Gap of an XYZ ferromagnet at its factorizing field on the cubic lattice

Spins ½ sit on the cubic lattice (each site has 6 neighbours). H sums a term h over the bonds: P + (2/3)Q, where P projects on |↑↑⟩ − 2|↓↓⟩ and Q on the singlet. Bound the least nonzero level Δ in the limit of large tori.

All bounds are rounded outwards (lower ones down, upper ones up). The percentage width comes from the printed bounds.

In Pauli matrices, h = 5/12 − (11/30)XX′ + (1/30)YY′ + (1/12)ZZ′ − (3/20)(Z + Z′). The two uniform products of |↑⟩ ± (√2/2)|↓⟩ have zero energy, and overlap by 1/3 per site.

Upper bounds. Call one ground state's spin 0 and the orthogonal spin 1. Then h gives 01 the energy 11/15 and 11 the energy 1/5, with amplitude 1/15 for 01 ↔ 10 and −√2/5 for 01 ↔ 11. Waves of a few flips become orthogonal to both ground states on large tori. One flip spread evenly over all sites costs 6 × 4/5 = 24/5. The normalized uniform waves of one flip and two on bonds have the matrix [[24/5,−2√6/5], [−2√6/5,113/15]], whose lowest level gives Δ ≤ 4.49. The best one-flip Bloch wave found gives Δ ≤ 4.01. Allowing up to 4 moves away from one flip gains nothing in the first 3 digits.

Lower bounds come from H² ≥ γH. In H², products of disjoint bonds are ≥ 0, and adjacent ones obey {h,h′} ≥ −c(h + h′), with c set by the worse parity sector of three spins:
on ↓↑↑, ↑↓↑, ↑↑↓, ↓↓↓: h + h′ = [[8,−5,0,−6], [−5,10,−5,0], [0,−5,8,−6], [−6,0,−6,24]]/15, {h,h′} = [[30,−40,61,−102], [−40,50,−40,60], [61,−40,30,−102], [−102,60,−102,288]]/225, c = 31/120
Also (2/3)h ≤ h² ≤ h. So each bond is left with γ = 2/3 − 10 × 31/120 ≈ −1.9, which proves nothing.

Knabe's argument squares the star of bonds at each site, which counts each adjacent pair once and each h² twice. The star of 6 has gap ≥ 0.692. Then each bond is left with γ = 0.692 + 0.692 − 1, and Δ ≥ 0.384.
The squares of bonds have gap ≥ 1.038 (a root of 75x³ − 525x² + 1096x − 656). Square each instead, correct the count of h², and pay c for the adjacent pairs left over. Then each bond is left with γ = 4 × 1.038 − 3 − 2 × 31/120, and Δ ≥ 0.635.

A semidefinite program instead splits H² − γH, sharing out its nearby products and each P and Q among clusters so that every cluster's operator is ≥ 0:
clusters added | shapes so far | unknown weights | Δ ≥ | seconds
three connected sites | 2 | 4 | fails (≈ −1.8) | 0.01
a site with its neighbours and all their mutual bonds | 3 | 8 | 0.561 | 0.08
loops of 4 sites | 4 | 12 | 1.54 | 0.1
all connected sets of 4 | 10 | 48 | 1.54 | 0.2
all connected sets of 5 | 33 | 297 | 1.80 | 0.7
two loops with a common bond, up to 7 sites | 35 | 325 | 3.36 | 0.8
Without the products of disjoint bonds, the last row would give 0.561.

So 3.36 ≤ Δ ≤ 4.01, a width of 16% of the upper bound.